13 repelling beads joined by 15 springs

Classical beads a to m move in a plane. Each of the springs ab, bc, cd, de, df, dj, ef, ej, ek, fg, fj, gh, hi, kl, lm has the energy r²/2, and each of the 78 pairs of beads adds 1/r, r being their distance. Springs can cross. Enclose the lowest energy E₀.

Bounds are rounded outwards (lower ones down, upper ones up), the best c down, and energies in other dimensions up. Unless stated otherwise, gaps come from the printed bounds.

For any w > 0, 1/r ≥ m(w) − wr²/2 with m = (3/2)w^(1/3), and equality at w = 1/r³. Giving each pair a weight w leaves Σ m(w) plus a quadratic form in the positions, with the matrix Ω = L − L(w), where L is the springs' graph Laplacian and L(w) that of the weights. So Ω ⪰ 0 proves E₀ ≥ Σ m(w).

Equal weights. The degrees are 1, 2, 2, 4, 4, 4, 2, 2, 1, 3, 2, 2, 1, and det(λ − L) = λ(λ⁴ − 10λ³ + 30λ² − 28λ + 4)²(λ⁴ − 10λ³ + 33λ² − 40λ + 13). Its lowest nonzero root, 0.1732, must cover the eigenvalue 13w of L(w), so w = 0.01332 (rounded down) and E₀ ≥ 27.73.

Paths. There are 15, 15, 15, 15, 9, 6, 3 pairs at graph distances D = 1, 2, 3, 4, 5, 6, 7. Try w = c/D³. By Cauchy–Schwarz a pair's r² is at most D times the sum of r² along a shortest path, so it loads each spring there by c/D², shared equally among such paths. The loads, divided by c, are
cd ek fg: 1 + 4/4 + 6/9 + 7/16 + 6/25 + 4/36 + 2/49 = 3.4961
bc gh kl: 1 + 2/4 + 4/9 + 5/16 + 4/25 + 4/36 + 2/49 = 2.5689
de df ef: 1 + 2/4 + 3/9 + 4/16 + 3/25 + 2/36 + 1/49 = 2.2793
ab hi lm: 1 + 1/4 + 1/9 + 3/16 + 2/25 + 2/36 + 2/49 = 1.725
dj ej fj: 1 + 1/4 + 1/9 + 1/16 = 1.4236
Loads up to 1 keep Ω ⪰ 0, so c ≈ 0.2860. The unrounded c gives m ≈ 0.9883, 0.4942, 0.3294, 0.2471, 0.1977, 0.1647, 0.1412 and E₀ ≥ 34.07. Testing Ω directly allows c = 0.3886, for 37.74.

Free weights. E is convex in the Gram matrix of the beads, so its minimum in 12 dimensions is easy to find, and its unrounded distances give the best w, here rounded down.
pairs | D | r | w | m | r in 2D
ab hi lm | 1 | 1.162 | 0.636 | 1.2900 | 1.16
bc gh kl | 1 | 1.373 | 0.386 | 1.0922 | 1.37
cd ek fg | 1 | 1.638 | 0.227 | 0.9150 | 1.62
de df ef | 1 | 1.320 | 0.434 | 1.1357 | 1.49
dj ej fj | 1 | 1.039 | 0.891 | 1.4434 | 0.86
ac gi km | 2 | 2.535 | 0.0613 | 0.5914 | 2.53
bd el fh | 2 | 3.011 | 0.0366 | 0.4980 | 2.98
ce cf dg dk eg fk | 2 | 2.856 | 0.0429 | 0.5251 | 3.00
cj gj jk | 2 | 2.542 | 0.0609 | 0.5902 | 2.48
ad em fi | 3 | 4.174 | 0.0137 | 0.3589 | 4.14
be bf dh dl eh fl | 3 | 4.204 | 0.0134 | 0.3563 | 4.34
bj hj jl | 3 | 3.883 | 0.017 | 0.3857 | 3.84
cg ck gk | 3 | 4.146 | 0.014 | 0.3615 | 4.29
ae af di dm ei fm | 4 | 5.355 | 0.00651 | 0.2801 | 5.49
aj ij jm | 4 | 5.031 | 0.00785 | 0.2981 | 5.00
bg bk ch cl gl hk | 4 | 5.377 | 0.00643 | 0.2789 | 5.52
ag ak ci cm gm ik | 5 | 6.464 | 0.0037 | 0.2320 | 6.60
bh bl hl | 5 | 6.518 | 0.00361 | 0.2301 | 6.66
ah al bi bm hm il | 6 | 7.544 | 0.00232 | 0.1986 | 7.68
ai am im | 7 | 8.526 | 0.00161 | 0.1758 | 8.67
Ω has the diagonal 0.253, 0.873, 1.131, 1.838, 1.838, 1.838, 1.131, 0.873, 0.253, 0.07, 1.131, 0.873, 0.253, and exact elimination finds only the positive pivots 0.253, 0.349, 0.324, 0.351, 1.34, 0.506, 0.518, 0.355, 0.0009, 0.003, 0.165, 0.01. So E₀ ≥ 39.32. Weights of 14 digits (0.02 s) give 39.34, and with the best of 150 descents in 2D,
39.34 ≤ E₀ ≤ 39.58.

Relative to the upper bound, the gap is 30% with equal weights, 14% with paths, 4.6% with the best c and 0.61% with free weights. The relaxed optimum spans 3 dimensions (numerically), with Σx² = 67.1, 67.1, 0.920 along its principal axes. The trial has Σx² = 70.0, 70.0. Of the gap, from unrounded values, 8.7% is the quadratic form Ω, and the tangents lose 91.3%, led by the rows of dj (60.9%), de (23.1%) and ce (3.4%). The best energies found in 1D (49.77) and in 3D (39.35) obey the same bound.